Gap of an XYZ ferromagnet at its factorizing field on the honeycomb bilayer

Spins ½ sit on the honeycomb bilayer (each site has 3 in-plane bonds and 1 interlayer bond). H sums a term h over the bonds: P + (1/2)Q on in-plane bonds and (1/2)P + (1/4)Q on interlayer bonds, where P projects on |↑↑⟩ − 2|↓↓⟩ and Q on the singlet. Bound the least nonzero level Δ in the limit of large tori.

All bounds are rounded outwards (lower ones down, upper ones up). The percentage width comes from the printed bounds.

In Pauli matrices, h = 3/8 − (13/40)XX′ + (3/40)YY′ + (1/8)ZZ′ − (3/20)(Z + Z′) on in-plane bonds and h = 3/16 − (13/80)XX′ + (3/80)YY′ + (1/16)ZZ′ − (3/40)(Z + Z′) on interlayer bonds. The two uniform products of |↑⟩ ± (√2/2)|↓⟩ have zero energy, and overlap by 1/3 per site.

Upper bounds. Call one ground state's spin 0 and the orthogonal spin 1. Then h on in-plane bonds gives 01 the energy 13/20 and 11 the energy 1/5, with amplitude 3/20 for 01 ↔ 10 and −√2/5 for 01 ↔ 11; h on interlayer bonds gives 01 the energy 13/40 and 11 the energy 1/10, with amplitude 3/40 for 01 ↔ 10 and −√2/10 for 01 ↔ 11. Waves of a few flips become orthogonal to both ground states on large tori. One flip spread evenly over all sites costs 3 × 4/5 + 1 × 2/5 = 14/5. The normalized uniform waves of one flip, two on in-plane bonds and two on interlayer bonds have the matrix [[14/5,−2√3/5,−1/5], [−2√3/5,69/20,0], [−1/5,0,4]], whose lowest level gives Δ ≤ 2.35. The best one-flip Bloch wave found gives Δ ≤ 1.76. Allowing up to 4 moves away from one flip gains nothing in the first 3 digits.

Lower bounds come from H² ≥ γH. In H², products of disjoint bonds are ≥ 0, and adjacent ones obey {h,h′} ≥ −c(h + h′), with c set by the worse parity sector of three spins:
in-plane then in-plane, on ↓↑↑, ↑↓↑, ↑↑↓, ↓↓↓: h + h′ = [[9,−5,0,−8], [−5,10,−5,0], [0,−5,9,−8], [−8,0,−8,32]]/20, {h,h′} = [[40,−45,89,−168], [−45,50,−45,80], [89,−45,40,−168], [−168,80,−168,512]]/400, c = 49/180
in-plane then interlayer, on ↓↑↑, ↑↓↑, ↑↑↓, ↓↓↓: h + h′ = [[14,−10,0,−8], [−10,15,−5,0], [0,−5,13,−16], [−8,0,−16,48]]/40, {h,h′} = [[40,−45,89,−168], [−45,50,−45,80], [89,−45,40,−168], [−168,80,−168,512]]/800, c = 0.1939 ≤ 0.194
Also (1/2)h ≤ h² ≤ h on in-plane bonds and (1/4)h ≤ h² ≤ (1/2)h on interlayer bonds. So the weakest bonds, the in-plane ones, are left with γ = 1/2 − 4 × 49/180 − 2 × 0.194 ≈ −0.98, which proves nothing.

Knabe's argument squares the star of bonds at each site, which counts each adjacent pair once and each h² twice. The star of 4 has gap ≥ 0.307. Then the weakest bonds, the in-plane ones, are left with γ = 0.307 + 0.307 − 1 ≈ −0.39, which proves nothing.
The squares of bonds have gap (20 − √97)/20 ≥ 0.507. Square each instead, correct the count of h², and pay c for the adjacent pairs left over. Then the weakest bonds, the in-plane ones, are left with γ = 1 × 0.507 − 4 × 49/180 ≈ −0.58, which proves nothing.

A semidefinite program instead splits H² − γH, sharing out its nearby products and each P and Q among clusters so that every cluster's operator is ≥ 0:
clusters added | shapes so far | unknown weights | Δ ≥ | seconds
three connected sites | 2 | 6 | fails (≈ −0.76) | 0.03
a site with its neighbours and all their mutual bonds | 3 | 12 | 0.200 | 0.05
loops of 4 and 6 sites | 5 | 24 | 0.805 | 0.1
all connected sets of 4 | 11 | 60 | 0.805 | 0.2
all connected sets of 5 | 25 | 236 | 0.890 | 0.5
two loops with a common bond, up to 7 sites | 26 | 250 | 1.15 | 0.4
Without the products of disjoint bonds, the last row would give 0.217.

So 1.15 ≤ Δ ≤ 1.76, a width of 35% of the upper bound.